Closed-walk bounds for the Kitaev model on the hyperoctagon lattice

Spins 1/2, with their three Pauli matrices Γ, sit on the infinite hyperoctagon lattice (the cubic three-coordinated net (10,3)-a). Its 3D cell has four sites (A1 to A4), and A3(0,1,0) is A3 shifted by (0,1,0) cells. Each cell's six bonds are equivalent, with K = 1: A1–A2, A1–A3(0,1,0), A1–A4(0,0,−1), A2–A3, A2–A4, A3–A4(1,0,0).
A site uses a different Γ for each of its bonds in H = Σ K ΓᵢΓⱼ. Bound the ground-state energy per site, e, without assuming a flux sector.

Bounds are rounded outwards (lower ones down, upper ones up), and any percentage after “over” down. Gaps come from the printed bounds.

Kitaev's mapping turns H into free Majorana fermions with conserved bond signs uᵢⱼ = −uⱼᵢ = ±1. For the best signs, e = −⟨|ε|⟩/2, averaged over the eigenvalues ε of Mᵢⱼ = iKuᵢⱼ. Row sums show |ε| ≤ 3. The moments μₙ = ⟨εⁿ⟩ count closed walks, and odd loops cancel against their reverses. Let w₁, w₂ be the mean product of iu around these loops, from −1 (π flux) to 1:
w₁: A1–A2–A3–A4(1,0,0)–A2(1,0,0)–A1(1,0,0)–A4(1,0,−1)–A3(0,0,−1)–A2(0,0,−1)–A4(0,0,−1), six decagons a cell
w₂: A1–A2–A4–A1(0,0,1)–A2(0,0,1)–A3(0,0,1)–A4(1,0,1)–A2(1,0,1)–A1(1,0,1)–A3(1,1,1)–A2(1,1,1)–A1(1,1,1)–A4(1,1,0)–A3(0,1,0), six 14-site loops a cell
With ΣK² = 3 at A1,
  μ₂ = 3
  μ₄ = 15
  μ₆ = 87
  μ₈ = 543
  μ₁₀ = 3543 + 30w₁
  μ₁₂ = 23823 + 720w₁
  μ₁₄ = 163719 + 10920w₁ + 42w₂

Cauchy–Schwarz gives e ≥ −√μ₂/2 ≥ −0.8661. An even polynomial that touches t = |ε| from above at 1 and 5/2 uses more:
  1475 + 2211t² − 272t⁴ + 16t⁶ − 3430t = (t − 1)²(2t − 5)²(59 + 28t + 4t²) ≥ 0.
Averaging gives 3430⟨|ε|⟩ ≤ 5420 for any flux. So e ≥ −271/343 > −0.7901.

For a trial sector, take u = 1 along each bond as listed, but −1 on A1–A3(0,1,0), repeated in every cell. Then w₁ = 1 and w₂ = 1, and this sector has μ₄ = 15 and μ₆ = 87. Hölder's inequality gives e ≤ −√(μ₂³/μ₄)/2 ≤ −0.6708, and polynomials under |ε| of degree 8, 12, 16, 20 and 32 give −0.7276, −0.7542, −0.7607, −0.7635 and −0.7674. An uncertified band sum is −0.7699.

Any even polynomial above |ε| on [0, 3] bounds e from below once every loop is given its worst flux. A linear program picks one of each degree, and Sturm's theorem checks it. The last two columns describe the uncertified optimum, and like the gap they use the loop relations.
degree | loop types | e ≥ | with loop relations | relative gap to −0.7674 | touches at t | w₁, w₂
2 | 0 | −0.8661 | −0.8661 | 13% | 1.7 | –
4 | 0 | −0.8204 | −0.8204 | 6.9% | 1.4, 3.0 | –
6 | 0 | −0.7899 | −0.7899 | 2.9% | 1.0, 2.4 | –
8 | 0 | −0.7829 | −0.7829 | 2.0% | 0.9, 2.3, 3.0 | –
10 | 1 | −0.7791 | −0.7791 | 1.5% | 0.8, 2.1, 2.7 | 1
12 | 1 | −0.7775 | −0.7775 | 1.3% | 0.7, 1.9, 2.5, 3.0 | 1
14 | 2 | −0.7758 | −0.7758 | 1.1% | 0.7, 1.5, 2.3, 2.8 | 1, 1
16 | 5 | −0.7757 | −0.7746 | 0.94% | 0.6, 1.3, 2.2, 2.7, 3.0 | 1, 1
18 | 13 | −0.7757 | −0.7734 | 0.78% | 0.5, 1.1, 2.1, 2.5, 2.9 | 1, 1
20 | 22 | −0.7757 | −0.7728 | 0.70% | 0.5, 1.1, 2.0, 2.4, 2.8, 3.0 | 1, 1
The 615 loop relations at degree 20 are among the linear inequalities that follow when two loops' signs fix that of a third.

The best lower bound is the table's entry for degree 20 with loop relations, from a separate polynomial that isn't printed. So −0.7728 ≤ e ≤ −0.7674. At degree 20 with the loop relations, w₁ ≤ −0.2 would force e ≥ −0.7673, so over 40% of those decagons have zero flux; and w₂ ≤ −0.77 would force e ≥ −0.7672, so over 11% of those 14-site rings have zero flux. The 0.0054 between the bounds is too wide for this energy argument to fix the sign of w₁ or w₂.